Choosing moments to bound the energy of an octahedron in the Hubbard model

The six sites have one orbital each, and the 12 bonds are 1–2–3–4–5, 1–4, 1–5, 1–6, 2–5, 2–6, 3–5, 3–6 and 4–6. The Hamiltonian is H = −t Σ hᵢⱼ + U Σ nᵢ↑nᵢ↓, where hᵢⱼ = Σσ (c†ᵢσ cⱼσ + h.c.) hops along a bond. Here t = 1 and U = 12, so energies are in units of t.

E₀ is the lowest energy of this finite lattice model with four electrons. Which of eight families of constraints raise a lower bound on it most cheaply?

Bounds are rounded outwards (lower ones down, upper ones up, after a tiny safety margin that can shift even round values), and in the table of candidates, shares between 1.5% and 2% are rounded down. Unless stated otherwise, gaps and percentages come from the printed numbers.

The one-electron levels are −4, 0 (three times) and 2 (twice), so four free electrons leave an open shell, with two in the three orbitals at 0, at a total of −8.00. With the interaction, the best determinant found, which breaks spin symmetry with |n↑ − n↓| up to 0.77, gives E₀ ≤ −4.4424, and a numerical eigenvector of spin 0 over 225 determinants gives E₀ ≤ −5.5438. Their difference, 1.1014, serves as the correlation energy.

A ground state makes the matrix ⟨A†B⟩ positive semidefinite for A, B in any list of operators, and has ⟨A†(Σnᵢ − 4)⟩ = 0, so the least ⟨H⟩ under these conditions is a lower bound. The first list has 1, cᵢσ, nᵢ, nᵢ↑nᵢ↓, cᵢ↑cᵢ↓, the spins Sᵢ and their adjoints. Averaging over spin rotations and the 48 permutations of the sites that preserve H leaves 14 unknown moments, and the bound is −8.0001, which up to rounding is no better than dropping the interaction.

At site 1 the equations of motion are
  [c₁↑, H] = −c₂↑ − c₄↑ − c₅↑ − c₆↑ + 12n₁↓c₁↑,
  [n₁↓c₁↑, H] = 12n₁↓c₁↑ − (n₁↓c₂↑ − S⁻₁c₂↓ + c†₂↓c₁↑c₁↓) − (n₁↓c₄↑ − S⁻₁c₄↓ + c†₄↓c₁↑c₁↓) − (n₁↓c₅↑ − S⁻₁c₅↓ + c†₅↓c₁↑c₁↓) − (n₁↓c₆↑ − S⁻₁c₆↓ + c†₆↓c₁↑c₁↓).
They suggest some of these eight candidates, each taken together with adjoints, spin-rotated images and i ↔ j:
- Hubbard operators: nᵢ↓cᵢ↑ on the 6 sites
- bond hops: c†ᵢσ cⱼσ′ on the 12 bonds
- spin-dressed electrons: Sᶻᵢcⱼ↑ + S⁻ᵢcⱼ↓ on the 12 bonds
- charge-dressed electrons: nᵢcⱼ↑ on the 12 bonds
- exchange operators: Sᵢ·Sⱼ on the 12 bonds
- assisted hops: Σσ (nᵢ,−σ − ½)c†ᵢσ cⱼσ on the 12 bonds
- distant spin dressings: Sᶻᵢcₖ↑ + S⁻ᵢcₖ↓ on the 3 pairs i, k two bonds apart
- four-site density matrices: ρ ⪰ 0 on the 15 connected sets of four

Each round tries every candidate left. The table gives the share of the remaining gap that it closes, and in brackets the moments that it adds. Of those that close at least 2% and a third of the round's largest share, the best per added moment is kept. A row ends when its family is kept. We stop after six rounds. Figures for sets whose bounds aren't printed use unrounded values.

candidate | round 1 | round 2 | round 3 | round 4 | round 5 | round 6
Hubbard operators | 50% (4)
bond hops | 0% (17) | 0% (16) | 8% (15) | 1.8% (11) | 15% (8) | 3% (0)
spin-dressed electrons | 0% (16) | 50% (16) | 42% (17)
charge-dressed electrons | 0% (16) | 14% (16) | 16% (19) | 36% (20)
exchange operators | 0% (7) | 0% (7) | 0% (7) | <0.1% (5) | 1.9% (5) | 1% (0)
assisted hops | 5% (32) | 0% (29) | 8% (29) | 1% (28) | 1.8% (22) | 5% (0)
distant spin dressings | 0% (4) | 75% (3)
four-site density matrices | 45% (375) | 87% (371) | 87% (368) | 89% (351) | 85% (331)

round | added | moments | largest block | seconds for the kept set | E₀ ≥ | gap/correlation energy
1 | Hubbard operators | 18 | 4 | 0.03 | −6.7817 | 112%
2 | distant spin dressings | 21 | 6 | 0.03 | −5.8584 | 29%
3 | spin-dressed electrons | 38 | 10 | 0.05 | −5.7270 | 17%
4 | charge-dressed electrons | 58 | 14 | 0.07 | −5.6619 | 11%
5 | four-site density matrices | 389 | 20 | 0.6 | −5.5612 | 1.6%
6 | assisted hops | 389 | 20 | 0.8 | −5.5603 | 1.5%

The distant spin dressings work together with the Hubbard operators: they raise the bound by under 0.001 in round 1, but by 0.9233 in round 2. Once the distant spin dressings are in, the gain from spin-dressed electrons falls from 0.623 to 0.1314. Leaving one family out of the final set multiplies its gap by 21 (Hubbard operators), 7.0 (distant spin dressings), 1.54 (spin-dressed electrons), 1.23 (charge-dressed electrons), 7.1 (four-site density matrices) and 1.05 (assisted hops).

Here are some uncertified moments of the optima found, beside the symmetry-averaged trial state's. Spin correlations are left out where the energy needn't fix them yet.

moment | round 1 | round 2 | round 6 | trial state
⟨n₁↑n₁↓⟩ | 0.011 | 0.010 | 0.012 | 0.013
⟨h₁₂⟩ | 0.629 | 0.551 | 0.538 | 0.538
⟨S₁·S₂⟩ | – | – | −0.106 | −0.134

With the multipliers checked in interval arithmetic, the families kept give −5.5603 ≤ E₀ ≤ −5.5438. For other values of U, here is the bracket with the first list and Hubbard operators, and the share of it that one more family closes.

U | −8 | −2 | 1 | 2 | 4 | 8 | 16
E₀ ≤ | −19.300 | −10.278 | −7.549 | −7.181 | −6.624 | −5.936 | −5.295
E₀ ≥ | −20.041 | −10.753 | −7.858 | −7.724 | −7.480 | −7.080 | −6.560
bond hops | 0% | 0% | 6% | 5% | 4% | 1% | 0%
spin-dressed electrons | 4% | 1% | 71% | 68% | 63% | 55% | 46%
charge-dressed electrons | 28% | 16% | 19% | 19% | 18% | 16% | 12%
exchange operators | 0% | 0% | 0% | 0% | 0% | 0% | 0%
assisted hops | 0% | 0% | 0% | 0% | 0% | 0% | 0%
distant spin dressings | 32% | 60% | 66% | 69% | 74% | 76% | 70%
four-site density matrices | 98% | 96% | 84% | 86% | 88% | 88% | 84%